Choosing moments to bound the energy of an acyclic C₁₀H₁₂ non-Kekulé diradical in the Pariser–Parr–Pople model

The molecule is C₁₀H₁₂, with the SMILES [CH2]C=CC([CH2])=CC=CC=C. Its 10 carbons, numbered in that order, have one π orbital each, and the nine bonds are 1–2–3–4–5, 6–7–8–9–10 and 4–6. The Hamiltonian is H = −t Σ hᵢⱼ + U Σ nᵢ↑nᵢ↓ + Σ Vᵢⱼ(nᵢ − 1)(nⱼ − 1), where hᵢⱼ = Σσ (c†ᵢσ cⱼσ + h.c.) hops along a bond. Here t = 2.4 eV and U = 11.26 eV. The geometry is idealized as flat, with bonds of 1.4 Å and 120° angles; 1–2–3–4, 2–3–4–6, 3–4–6–7, 4–6–7–8, 6–7–8–9 and 7–8–9–10 are trans. The last sum has each pair of atoms once. At r Å apart, Vᵢⱼ is Ohno's form U/√(1 + (Ur/14.4)²) rounded to 0.01 eV, which at the shortest distances gives 7.59 eV at 1.40 Å, 5.25 eV at 2.425 Å and 4.68 eV at 2.80 Å.

E₀ is the lowest energy of this finite lattice model with 10 π electrons. Which of 10 families of constraints raise a lower bound on it most cheaply?

Bounds are rounded outwards (lower ones down, upper ones up). Unless stated otherwise, gaps and percentages come from the printed numbers.

The Hückel levels are ±4.857, ±3.971, ±2.962, ±1.926 and 0 (twice) eV, so 10 free electrons leave an open shell, with two in the two orbitals at 0 eV, at a total of −27.43 eV. With the interaction, the best determinant found, with Sᶻ = 1, gives E₀ ≤ −18.2373 eV, and a Lanczos vector of spin 1 over 63,504 determinants gives E₀ ≤ −19.3160 eV. Their difference, 1.0787 eV, serves as the correlation energy.

A ground state makes the matrix ⟨A†B⟩ positive semidefinite for A, B in any list of operators, and has ⟨A†(Σnᵢ − 10)⟩ = 0, so the least ⟨H⟩ under these conditions is a lower bound. The first list has 1, cᵢσ, nᵢ, nᵢ↑nᵢ↓, cᵢ↑cᵢ↓, the spins Sᵢ and their adjoints. Averaging over spin rotations and particle–hole conjugation leaves 214 unknown moments, and the bound is −27.4318 eV, which up to rounding is no better than dropping the interaction. No state has the optimal moments found. They make atom 9 empty, single and double with probabilities p₀ = 0.000, p₁ = 1.000 and p₂ = 0.000, for which Cauchy–Schwarz limits √(⟨h₈₉⟩² + ⟨h₉,₁₀⟩²) to √(8p₁)(√p₀ + √p₂) = 0.00, yet they have √(1.106² + 1.617²) = 1.96.

At atom 4 the equations of motion are
  [c₄↑, H] = −2.4c₃↑ − 2.4c₅↑ − 2.4c₆↑ + 11.26n₄↓c₄↑ + φc₄↑,
  [n₄↓c₄↑, H] = 11.26n₄↓c₄↑ + φn₄↓c₄↑ − 2.4(n₄↓c₃↑ − S⁻₄c₃↓ + c†₃↓c₄↑c₄↓) − 2.4(n₄↓c₅↑ − S⁻₄c₅↓ + c†₅↓c₄↑c₄↓) − 2.4(n₄↓c₆↑ − S⁻₄c₆↓ + c†₆↓c₄↑c₄↓),
where φ = 7.59(n₃ − 1) + 7.59(n₅ − 1) + 7.59(n₆ − 1) + 5.25(n₂ − 1) + … is the potential of the other atoms.
They suggest some of these 10 candidates, each taken together with adjoints, spin-rotated images and i ↔ j:
- Hubbard operators: nᵢ↓cᵢ↑ on the 10 atoms
- bond hops: c†ᵢσ cⱼσ′ on the 9 bonds
- bond pairs: cᵢσ cⱼσ′ on the 9 bonds
- spin-dressed electrons: Sᶻᵢcⱼ↑ + S⁻ᵢcⱼ↓ on the 9 bonds
- pair-dressed holes: c†ⱼ↓cᵢ↑cᵢ↓ on the 9 bonds
- spin twists: Sᵢ×Sⱼ on the 9 bonds
- assisted hops: Σσ (nᵢ,−σ − ½)c†ᵢσ cⱼσ on the 9 bonds
- distant spin dressings: Sᶻᵢcₖ↑ + S⁻ᵢcₖ↓ on the 9 pairs i, k two bonds apart
- distant pair dressings: c†ₖ↓cᵢ↑cᵢ↓ on the 9 pairs i, k two bonds apart
- two-site density matrices: ρ ⪰ 0 on the 9 bonds

Each round tries every candidate left. The table gives the share of the remaining gap that it closes, and in brackets the moments that it adds. Of those that close at least 2% and a third of the round's largest share, the best per added moment is kept. A row ends when its family is kept. We stop after six rounds. Figures for sets whose bounds aren't printed use unrounded values.

candidate | round 1 | round 2 | round 3 | round 4 | round 5 | round 6
Hubbard operators | 55% (66)
bond hops | 84% (207) | 65% (207)
bond pairs | 33% (72) | 0% (72) | 10% (54)
spin-dressed electrons | 0% (144) | 20% (207) | 28% (198) | 44% (198)
pair-dressed holes | 34% (126) | 3% (198) | 13% (180) | 10% (180) | 21% (306)
spin twists | 0% (36) | 0% (36) | 0% (108) | 1% (108) | 5% (90) | 4% (90)
assisted hops | 32% (423) | 1% (414) | 14% (396) | 10% (396) | 12% (396) | 4% (396)
distant spin dressings | 0% (140) | 16% (206) | 13% (206) | 8% (206) | 8% (314) | 19% (408)
distant pair dressings | 0% (150) | 15% (216) | 0.4% (216) | 1% (216) | 3% (344) | 10% (418)
two-site density matrices | 26% (9) | 11% (0) | 5% (0) | 1% (0) | 3% (0) | 1% (0)

round | added | moments | largest block | seconds for the kept set | E₀ ≥ | gap/correlation energy
1 | Hubbard operators | 280 | 20 | 0.09 | −22.9309 | 335%
2 | bond hops | 487 | 20 | 0.3 | −20.5809 | 117%
3 | bond pairs | 541 | 20 | 0.3 | −20.4597 | 106%
4 | spin-dressed electrons | 739 | 38 | 0.6 | −19.9617 | 60%
5 | pair-dressed holes | 1045 | 56 | 1.2 | −19.8291 | 48%
6 | distant spin dressings | 1453 | 74 | 1.9 | −19.7292 | 38%

The spin-dressed electrons work together with the Hubbard operators: they raise the bound by under 0.001 eV in round 1, but by 0.724 eV in round 2. Once the Hubbard operators are in, the gain from pair-dressed holes falls from 2.741 eV to 0.100 eV. Leaving one family out of the final set multiplies its gap by 1.16 (Hubbard operators), 5.5 (bond hops), 1.02 (bond pairs), 2.2 (spin-dressed electrons), 1.43 (pair-dressed holes) and 1.24 (distant spin dressings).

Here are some uncertified moments of the optima found, beside the trial state's. Some spin correlations are left out.

moment | round 1 | round 2 | round 6 | trial state
⟨n₁↑n₁↓⟩ | 0.102 | 0.125 | 0.128 | 0.131
⟨n₂↑n₂↓⟩ | 0.196 | 0.188 | 0.186 | 0.188
⟨n₃↑n₃↓⟩ | 0.155 | 0.151 | 0.156 | 0.150
⟨n₄↑n₄↓⟩ | 0.216 | 0.205 | 0.203 | 0.202
⟨n₅↑n₅↓⟩ | 0.095 | 0.114 | 0.114 | 0.120
⟨n₆↑n₆↓⟩ | 0.162 | 0.158 | 0.166 | 0.161
⟨n₇↑n₇↓⟩ | 0.192 | 0.184 | 0.187 | 0.186
⟨h₁₂⟩ | 1.444 | 1.458 | 1.438 | 1.479
⟨h₂₃⟩ | 1.238 | 1.175 | 1.140 | 1.089
⟨h₃₄⟩ | 1.008 | 1.024 | 0.986 | 0.947
⟨h₄₅⟩ | 1.304 | 1.345 | 1.255 | 1.314
⟨h₄₆⟩ | 0.980 | 0.954 | 0.933 | 0.871
⟨h₆₇⟩ | 1.327 | 1.326 | 1.291 | 1.272
⟨h₇₈⟩ | 1.246 | 1.228 | 1.210 | 1.209
⟨S₁·S₂⟩ | – | – | −0.332 | −0.348
⟨S₂·S₃⟩ | – | – | −0.220 | −0.202
⟨S₃·S₄⟩ | – | – | −0.168 | −0.157
⟨S₄·S₅⟩ | – | – | −0.257 | −0.282
⟨S₄·S₆⟩ | – | – | −0.151 | −0.131
⟨S₆·S₇⟩ | – | – | −0.267 | −0.262

With the multipliers checked in interval arithmetic, the families kept give −19.7292 ≤ E₀ ≤ −19.3160 eV. For the plain Hubbard model on the same graph, in units of t, here is the bracket with the first list and Hubbard operators, and the share of it that one more family closes.

model | Hubbard, U = 1t | Hubbard, U = 2t | Hubbard, U = 4t
E₀ ≤ | −9.297 | −7.561 | −5.175
E₀ ≥ | −9.625 | −8.181 | −6.123
bond hops | 4% | 13% | 17%
bond pairs | 0% | 0% | 0%
spin-dressed electrons | 65% | 61% | 57%
pair-dressed holes | 11% | 9% | 8%
spin twists | 0% | 0% | 0%
assisted hops | 0% | 0% | 0%
distant spin dressings | 46% | 39% | 31%
distant pair dressings | 12% | 7% | 2%
two-site density matrices | 0% | 0% | 0%